¹⁵N in the p1/2–s1/2–d5/2 shell model with a surface delta force, spin 1/2

¹⁵N is modelled as one proton and two neutrons outside an inert ¹²C core, in the finite basis of the orbits 0p1/2, 1s1/2 and 0d5/2 at ε = 0, 3.1 and 3.9 MeV. They interact only through the surface delta force −4πA δ(Ω₁₂), with all radial integrals set to 1 and A = 0.8 MeV. Bound E, the lowest of the 15 levels with spin I = 1/2 and either parity.

After allowing for any numerical error, bounds are rounded outwards (lower ones down, upper ones up). Gaps come from the printed numbers.

Diagonal elements of the interaction V, in MeV:
p1/2–p1/2, J = 0, 1: −0.80, −0.80
p1/2–s1/2, J = 0, 1: −1.60, −1.07 (T = 0) and 0, −0.53 (T = 1)
p1/2–d5/2, J = 2, 3: −1.60, −0.91 (T = 0) and 0, −0.69 (T = 1)
s1/2–s1/2, J = 0, 1: −0.80, −0.80
s1/2–d5/2, J = 2, 3: −0.64, −1.60 (T = 0) and −0.96, 0 (T = 1)
d5/2–d5/2, J = 0…5: −2.40, −1.30, −0.55, −0.73, −0.23, −1.14
Between J = 0 pairs in p1/2, s1/2, d5/2, V ≈ [−0.80, −0.80, −1.39; −0.80, −0.80, −1.39; −1.39, −1.39, −2.40].

Average over all determinants of protons (p1/2)¹, neutrons (p1/2)². Pair counts times means of the unrounded V, isospin 0 then 1, are 1.5·(−0.800) + 1.5·(−0.800) for p1/2–p1/2. With Σε = 0, this centroid, taken without regard to spin, is −2.40.

H is the sum over 3 pairs of V + (ε₁ + ε₂)/2, whose lowest eigenvalues, with their (J, T), are at least −1.885 (0⁺, 1), −0.993 (1⁺, 0), −0.051 (0⁻, 0) and 0.349 (2⁻, 0). So E ≥ 3·(−1.885) ≥ −5.66.

Minimizing ⟨H⟩ over two-body density matrices that obey necessary conditions gives a lower bound. Coupled to good angular momentum, the matrix has 30 entries, with ⟨I²⟩ = 3/4 and ⟨T²⟩ ≥ 3/4. D, Q and G require ⟨O†O⟩ ≥ 0 for O = aa, a†a† and a†a, and T1 and T2 require ⟨O†O + OO†⟩ ≥ 0 for a†a†a† and a†a†a, in blocks labelled by the rank, parity and isospin of O. Where a row's optimum clearly violates a block not yet imposed, one is named.
conditions | blocks, largest size | E ≥ | gap | violated eigenvalue | time
D | 16, 3 | −4.27 | 25% | G(1⁺, 0): −0.54 | 20 ms
DQ | 32, 3 | −4.24 | 25% | G(1⁺, 0): −0.50 | 30 ms
DG | 36, 3 | −3.55 | 7.3% | T2(3/2⁻, 1/2): −0.012 | 40 ms
DQG | 52, 3 | −3.55 | 7.3% | T2(3/2⁻, 1/2): −0.012 | 50 ms
+T1 | 75, 8 | −3.55 | 7.3% | T2(3/2⁻, 1/2): −0.012 | 90 ms
+T2 | 102, 24 | −3.44 | 4.5% | – | 0.2 s
From above, diagonalization in the better parity sector (33 states, 10 ms) gives −3.26. So −3.44 ≤ E ≤ −3.26 MeV, with the lower bound from the +T2 row, whose own certificate isn't printed. Gaps to that upper bound are shares of 4.00 MeV, the depth of V's lowest eigenvalue.

In the trial state, the DQG certificate's squares make up its gap of 0.29 MeV (D 62%, G 38%). Of its 20 G blocks, these matter most. Listed, from unrounded values, are the lowest eigenvalue at the DQ optimum, the MeV lost if the block is dropped, its squares' value in the trial state, and the main transitions in its leading square.
block | eigenvalue | loss | value | transitions
(3⁻, 0) | −0.06 | 0.13 | 0.06 | 95% d5/2→p1/2, 5% p1/2→d5/2
(1⁻, 0) | −0.16 | 0.051 | 0.03 | 92% s1/2→p1/2, 8% p1/2→s1/2
(2⁺, 0) | −0.04 | 0.029 | 0.004 | 59% d5/2→s1/2, 41% s1/2→d5/2
(1⁺, 0) | −0.50 | 0.0066 | 0.01 | 96% s1/2→s1/2

The orbits' occupations (uncertified), and the number of pairs in the fullest J = 0 isotriplet:
optimum | p1/2 | s1/2 | d5/2 | pairs
DQ | 2.00 | 0.31 | 0.69 | 2.72
DQG | 2.55 | 0.15 | 0.30 | 1.63
+T1 | 2.55 | 0.15 | 0.30 | 1.63
+T2 | 2.59 | 0.12 | 0.29 | 1.61
diagonalization | 2.72 | 0.09 | 0.19 | 1.41

The lowest level of each of these spins, with the same H, has these two lower bounds and upper bound:
I | DQG | +T2 | E ≤
1/2 | −3.55 | −3.44 | −3.26
3/2 | −3.14 | −2.79 | 0.91
5/2 | −2.06 | −1.59 | 0.28
7/2 | −0.27 | 0.13 | 1.55
9/2 | 2.08 | 2.37 | 5.48
11/2 | 4.96 | 5.17 | 5.18
13/2 | 9.64 | 9.64 | 9.65
Above the I = 1/2 level, I = 5/2 lies at 1.67 to 3.72, I = 3/2 lies at 0.47 to 4.35 and I = 7/2 lies at 3.39 to 4.99 MeV, and I = 9/2, 11/2 and 13/2 lie above it too.